Two spinless fermions in a triple well, in one dimension

Two spinless fermions (ħ = m = 1) move in the continuum on the whole line, in the potential v(x) = −4/cosh²(x + 3) − 4.5/cosh²(x) − 4/cosh²(x − 3). They have the Gaussian repulsion w(r) = 2 exp(−4r²). E is the lowest level, and E′ the second level.

Bounds, including those on v and orbital energies, are rounded outwards (lower ones down, upper ones up). Tabulated gaps come from the printed numbers.

Cutting the line at ±7 with Neumann conditions can only lower E, and v ≥ −0.006 outside. With one or two particles out there, their repulsion dropped and the rest bounded as below, the energy is at least −3.364 − 0.006 = −3.370 or −2 × 0.006 = −0.012. So a lower bound for |x| < 7 holds on the whole line, up to −3.370.

Inside the cuts, orbitals 1 to 4 have energies of at least −3.36400, −2.89725, −2.88571, −1.59084. Dropping w gives E ≥ −3.36400 − 2.89725 = −6.26125.

A preliminary trial state gives E ≤ −6.25. Bazley's inequality w ≥ P[P(w + c)⁻¹P]⁻¹P − c holds for any projection P and shift c > 0. If P keeps the orbital products with energy under the cutoff −6.25 + c, all others stay at or above −6.25, and a finite matrix gives the bound. For the orbitals (1,2) alone, ⟨w⟩ ≈ 0.0089 − 0.0067 ≈ 0.0022 would become 1/0.6660 − 1.5 ≈ 0.0015 at c = 1.5. The cutoff −4.75 keeps (1,2), (1,3), (1,4) and (2,3), where 1/(w + 1.5) ≈ [[0.666, 0, 0.003, 0.0001], [0, 0.666, 0, 0], [0.003, 0, 0.635, −0.001], [0.0001, 0, −0.001, 0.667]]. From unrounded entries and orbital energies, H becomes [[−6.2597, 0, −0.0077, −0.0003], [0, −6.2486, 0, 0], [−0.0077, 0, −4.8801, 0.0012], [−0.0003, 0, 0.0012, −5.7829]], which gives −6.260. The best trial state's main configurations in the first eight orbitals have these uncertified weights.
orbitals | energy | in that matrix's lowest state | in the best trial state
(1,2) | −3.36400 − 2.89725 = −6.26125 | 1.0000 | 0.9999
all others | – | under 0.0005 | 0.0001

Rayleigh–Ritz with walls at ±7 gives upper bounds, and gaps are relative to w's effect, 0.00191.
c | cutoff | Neumann states | lower | upper | gap | time
1.5 | −4.75 | 4 | −6.25971 | −6.25920 | 27% | 80 ms
3 | −3.25 | 14 | −6.25952 | −6.25923 | 15% | 70 ms
5 | −1.25 | 38 | −6.25943 | −6.25926 | 8.9% | 80 ms
10 | 3.75 | 115 | −6.259365 | −6.259311 | 2.8% | 0.11 s
30 | 23.75 | 429 | −6.2593460 | −6.2593418 | 0.22% | 0.46 s
So −6.2593460 ≤ E ≤ −6.2593418. Even without w, the enclosures of the orbital energies would leave a gap of 1.6×10⁻⁶. Removing one particle leaves one particle in [−3.36400, −3.36399], costing 2.8953418 to 2.8953560.

The same method encloses the other states.
state | bound without w (inside the cuts) | main orbitals and weight | lower | upper | minus E
second level | −6.24971 | (1,3), over 99% | −6.2482999 | −6.2482964 | [0.0110419, 0.0110496]
third level | −5.78296 | (2,3), over 99% | −5.7828794 | −5.7828712 | [0.4764624, 0.4764748]

Other repulsions give:
w | E | E′ − E
0.2 exp(−4r²) | [−6.26104, −6.26103] | [0.01147, 0.01149]
0.5 exp(−4r²) | [−6.26073, −6.26072] | [0.01138, 0.01140]
exp(−4r²) | [−6.26025, −6.26024] | [0.01126, 0.01128]
3 exp(−4r²) | [−6.25854, −6.25852] | [0.01084, 0.01088]